The mixture A₃B in a two-dimensional trap, with Coulomb forces

Three bosons A of mass 2 and one particle B of mass 3 move in ℝ², each with p²/2m + ½mx² (ħ = ω = 1). A pair at distance r has V = 0.5/r for AA and V = 1.5/r for AB. E is the ground-state energy.

Bounds, including those on the pairs' levels, are rounded outwards (lower ones down, upper ones up). The gap and its percentage come from the printed numbers.

The total mass is 6 + 3 = 9. Post's identity makes H − 1 a sum of pair terms ½wp² + ½kr² + V, with k = mm′/9 and w = (m + m′)²/(9mm′). Bazley's projection certifies their levels.
pair | number | k | w | √(wk) | first order | level ≥
AA | 3 | 4/9 | 4/9 | 0.4444 | 0.4444 + 0.8862 | 1.0865
AB | 3 | 2/3 | 25/54 | 0.5556 | 0.5556 + 2.9124 | 2.1882
So E ≥ 1 + 3 × 1.0865 + 3 × 2.1882 = 10.8241.

The internal kinetic energy of A₃ can be reshared, since any normalized mix of pᵢ − P/N, pⱼ − P′/N′ and two species' relative momentum is conjugate to r, with P and P′ their total momenta. A share s from N bosons of total mass M gives like pairs w = 4s/M, and n unlike pairs √w = Σ√(s(N − 1)²/Mn) + √((M + M′)²/9MM′n). A gives 0.64 (was 2/3) to AA and 0.36 (was 1/3) to AB (0.31 s to optimize).
pair | w, rounded down | √(wk) | first order | level ≥
AA | 0.64 × 2/3 ≥ 0.42666 | 0.4355 | 0.4355 + 0.8953 | 1.0796
AB | [√(0.36 × 2/9) + √(1/6)]² ≥ 0.47760 | 0.5643 | 0.5643 + 2.8899 | 2.1954
Now E ≥ 1 + 3 × 1.0796 + 3 × 2.1954 = 10.8250.

From above take exp(−½Σar²), with a = 0.27 for AA and 0.17 for AB. A pair has ⟨r²⟩ = R and ⟨1/r⟩ = √(π/R), where R is its resistance in a network of conductances a. Modes within A have stiffness 3 × 0.27 + 1 × 0.17 = 0.98. Energies are rounded up.
pair | R | (1/2)a(1/m + 1/m′) | (1/2)kR | ⟨V⟩ | all such pairs
AA | 2/0.98 ≈ 2.041 | 0.1350 | 0.4536 | 0.6204 | 3.6270
AB | (2/3)/0.98 + 1/0.5100 ≈ 2.641 | 0.0709 | 0.8804 | 1.6360 | 7.7619
With the centre of mass, E ≤ 12.3889.

So 10.8250 ≤ E ≤ 12.3889. The gap 1.5639 is 23% of the trial state's Σ|⟨V⟩| = 6.77, and resharing gained little. Gaussians of the unrounded widths overshoot the reshared levels by totals of 0.2968 for AA and 1.2343 for AB, leaving 0.0328 for the trial state's extra kinetic energy and rounding.

Scaling every V gives:
V for AB | A's share to AB | Post | reshared | upper
0.3/r | 0.29 | 5.923 | 5.925 | 6.084
6/r | 0.34 | 22.003 | 22.003 | 28.291